Moment hierarchy for the spin-1 Heisenberg model on a bond-depleted simple cubic lattice, J = (1, 1, 1, 1)

Spins 1 sit on an infinite simple cubic lattice with 1/6 of its bonds removed. Its 3D cell has four sites (A1 to A4), and A4(0,0,−1) is A4 shifted by (0,0,−1) cells. Each cell's ten bonds form four symmetry classes:
class 1, J₁ = 1: A1–A4, A1–A4(0,0,−1), A2–A3, A2–A3(0,0,1) (making chains)
class 2, J₂ = 1: A1–A2, A3–A4(1,1,0) (making dimers)
class 3, J₃ = 1: A1–A4(0,1,0), A2–A3(0,−1,0) (making dimers)
class 4, J₄ = 1: A1–A2(0,−1,−1), A3–A4(1,0,0) (making dimers)
H = Σ J Sᵢ·Sⱼ counts each bond once, with ħ = 1. Bound the ground-state energy per site, e.

Bounds and proved ranges are rounded outwards (lower ends down, upper ends up), and a tiny safety margin can shift even round values. Gaps and percentages come from the printed numbers.

Let c₁, c₂, c₃, c₄ be the means of ⟨S·S⟩ over each class. Then e = c₁ + 0.5 c₂ + 0.5 c₃ + 0.5 c₄. Squares give a first bound. Their four-spin terms cancel by S×S = iS, and an unbonded pair is given its extreme S·S.
Let S be A1's spin, and L₁ the sum over A4, A4(0,0,−1), L₂ the spin of A2, L₃ the spin of A4(0,1,0) and L₄ the spin of A2(0,−1,−1). For U = −6S − L₁ − L₂ − L₃ − L₄ + iS×(L₁ + L₂ + L₃ + L₄) and V = 6 + S·(L₁ + L₂ + L₃ + L₄),
  0 ≤ U†·U + V² = 108 + 33S·L₁ + 33S·L₂ + 33S·L₃ + 33S·L₄ + 3L₁² + 6L₁·L₂ + 6L₁·L₃ + 6L₁·L₄ + 3L₂² + 6L₂·L₃ + 6L₂·L₄ + 3L₃² + 6L₃·L₄ + 3L₄².
On average S·L₁ = 2c₁, S·L₂ = c₂, S·L₃ = c₃, S·L₄ = c₄, L₁² ≤ 6, L₁·L₂ ≤ 2, L₁·L₃ ≤ 2, L₁·L₄ ≤ 2, L₂² = 2, L₂·L₃ ≤ 1, L₂·L₄ ≤ 1, L₃² = 2, L₃·L₄ ≤ 1 and L₄² = 2, so 66c₁ + 33c₂ + 33c₃ + 33c₄ ≥ −198.
Multiplying by 1/66 gives e ≥ −3.0000.

Any state bounds e from above. These repeat a unit along the given cell vectors, perhaps with commuting or disjoint gates on top, so that interval arithmetic can evaluate them on the infinite lattice.
optimized unit | repeated by | e ≤
four unentangled spins | (1,0,0) (0,1,0) (0,0,1) | −2.5 + 10⁻⁶
four spins with 10 commuting gates exp(−iθSᶻSᶻ), one a bond, in local axes | (1,0,0) (0,1,0) (0,0,1) | −2.7620
one 10-site and one 6-site cluster | (1,−1,0) (0,2,0) (0,0,2) | −2.6430
one 10-site and one 6-site cluster joined by four 3-site and two 2-site gates | (1,−1,0) (0,2,0) (0,0,2) | −2.7193

The matrix ⟨P†Q⟩ over any list of operators is positive semidefinite in every state. A ground state averaged over symmetries keeps its energy, so entries can be equated under translations and 4 point operations, and many vanish or coincide by spin symmetries and time reversal. Optimizing over the remaining entries, or moments, is a semidefinite program, whose dual certificate is verified in interval arithmetic. The list is centred on A1, with 1 included, and reach is the sum of an operator's sites' distances from the centre, in bonds. For example, with A1, A4, A2 as sites 0 to 2, the matrix's real part, summed over components, includes
P \ Q | S₀ | S₁ | S₂ | iS₀×S₁ | iS₀×S₂
S₀ | 2 | c₁ | c₂ | −c₁ | −c₂
S₁ | c₁ | 2 | ⟨S₁·S₂⟩ | c₁ | 0
S₂ | c₂ | ⟨S₁·S₂⟩ | 2 | 0 | c₂
iS₀×S₁ | −c₁ | c₁ | 0 | 4 − c₁ − ⟨(S₀·S₁)²⟩ | 2⟨S₁·S₂⟩ − Re⟨(S₀·S₁)(S₀·S₂)⟩
iS₀×S₂ | −c₂ | 0 | c₂ | 2⟨S₁·S₂⟩ − Re⟨(S₀·S₁)(S₀·S₂)⟩ | 4 − c₂ − ⟨(S₀·S₂)²⟩

rung | operators added (how many) | moments | e ≥ | relative gap to −2.7620 | uncertified c₁, c₂, c₃, c₄ | seconds
1 | Sᵢ to reach 1 (6) | 12 | −5.0001 | 81% | −2.000, −2.000, −2.000, −2.000 | <0.1
2 | Sᵢ to reach 2 (22) | 69 | −5.0001 | 81% | −2.000, −2.000, −2.000, −2.000 | <0.1
3 | Sᵢ·Sⱼ on bonds to reach 3 (25) | 236 | −5.0001 | 81% | −2.000, −2.000, −2.000, −2.000 | <0.1
4 | Sᵢ×Sⱼ on bonds to reach 1 (5) | 236 | −3.0222 | 9.4% | −1.209, −1.209, −1.209, −1.209 | <0.1
5 | rank-2 SᵢSⱼ on bonds to reach 1 (5) | 236 | −3.0222 | 9.4% | −1.209, −1.209, −1.209, −1.209 | <0.1
6 | products of spins two steps apart to reach 2 (78) | 1162 | −2.9021 | 5.1% | −1.157, −1.163, −1.164, −1.164 | 0.4
7 | three-spin products to reach 2 (40) | 1292 | −2.8947 | 4.8% | −1.153, −1.161, −1.161, −1.161 | 0.6
8 | Sᵢ to reach 3 (56); Sᵢ·Sⱼ on bonds to reach 5 (85); Sᵢ×Sⱼ on bonds to reach 3 (25); rank-2 SᵢSⱼ on bonds to reach 3 (25) | 3906 | −2.8512 | 3.2% | −1.136, −1.144, −1.143, −1.143 | 8
Rank 2 is the symmetric traceless part of the tensor product, and pairs two steps apart get all three products. Three-spin products live on connected triples, as Sᵢ(Sⱼ·Sₖ) and Sᵢ·(Sⱼ×Sₖ). The levels of a five-arm star require 2c₁ + c₂ + c₃ + c₄ ≥ −6, but rungs 1, 2, 3, 4 and 5 have −10.000, −10.000, −10.000, −6.045 and −6.045. Rung 6 has −5.805.

Starting from rung 7's −2.8947, each group of operators is either dropped or extended by one shell, and the extensions' gains were used to choose rung 8:
operators | e ≥ if dropped | next reach (how many) | moments | e ≥ if extended
Sᵢ | −3.0195 | 3 (56) | 2209 | −2.8614
Sᵢ·Sⱼ on bonds | −2.9067 | 5 (85) | 2579 | −2.8942
Sᵢ×Sⱼ on bonds | −2.9425 | 3 (25) | 2083 | −2.8624
rank-2 SᵢSⱼ on bonds | −2.8947 | 3 (25) | 2083 | −2.8947
products of spins two steps apart | −3.0001 | not run | – | –
three-spin products | −2.9021 | not run | – | –
Dropping Sᵢ costs most, 0.1248 or 94% of that rung's gap. Of the extensions that were run, that of Sᵢ gains most, 0.0333 or 25% of that rung's gap. Adding Sᵢ×Sⱼ on bonds gained 1.9779 at first, but only 0.0478 of that is lost by dropping them now.

Rung 8 raises the −3.0000 worked out above to −2.8512, with a separate certificate that isn't printed. So −2.8512 ≤ e ≤ −2.7620, which is 0.2620 to 0.3512 below the unentangled state's −2.5. Quantum Monte Carlo on 1024 sites at temperature 1/20 gives an uncertified −2.8002 ± 0.0005, 57% of the way from the lower bound to the upper. Minimizing and maximizing a mean under rung 7 and e ≤ −2.7620 bounds it too.
symmetry-averaged mean | rung 8, uncertified | best trial state | proved range
c₁ | −1.136 | −1.105 | −1.332 to −0.878
c₂ | −1.144 | −1.105 | −1.484 to −0.753
c₃ | −1.143 | −1.105 | not run
c₄ | −1.143 | −1.105 | −1.484 to −0.755
S·S on A1–A3 (2 steps) | 0.906 | not run | ≥ 0.439
S·S on A1–A1(0,1,0) (2 steps) | 0.906 | not run | ≥ 0.529
S·S on A1–A2(0,0,−1) (3 steps) | −0.904 | not run | −1.439 to −0.121
S·S on A1–A2(0,1,0) (3 steps) | −0.906 | not run | not run
S·S on A1–A3(0,0,−1) (4 steps) | 0.926 | not run | not run

At other values of the spin S, rung 7 and a state with commuting gates, its repeating unit and angles chosen afresh for each row, give these bounds, beside the rung's uncertified means, all divided by S²:
S | e/S² ≥ | e/S² ≤ | relative gap | c₁ | c₂ | c₃ | c₄ | S·S on A1–A3
1/2 | −3.3455 | −3.0468 | 9.8% | −1.33 | −1.34 | −1.34 | −1.34 | 0.85
3/2 | −2.7527 | −2.6720 | 3.0% | −1.10 | −1.10 | −1.10 | −1.10 | 0.94
2 | −2.6849 | −2.6280 | 2.2% | −1.07 | −1.08 | −1.08 | −1.08 | 0.96
5/2 | −2.6455 | −2.6019 | 1.7% | −1.06 | −1.06 | −1.06 | −1.06 | 0.96
3 | −2.6199 | −2.5847 | 1.4% | −1.05 | −1.05 | −1.05 | −1.05 | 0.97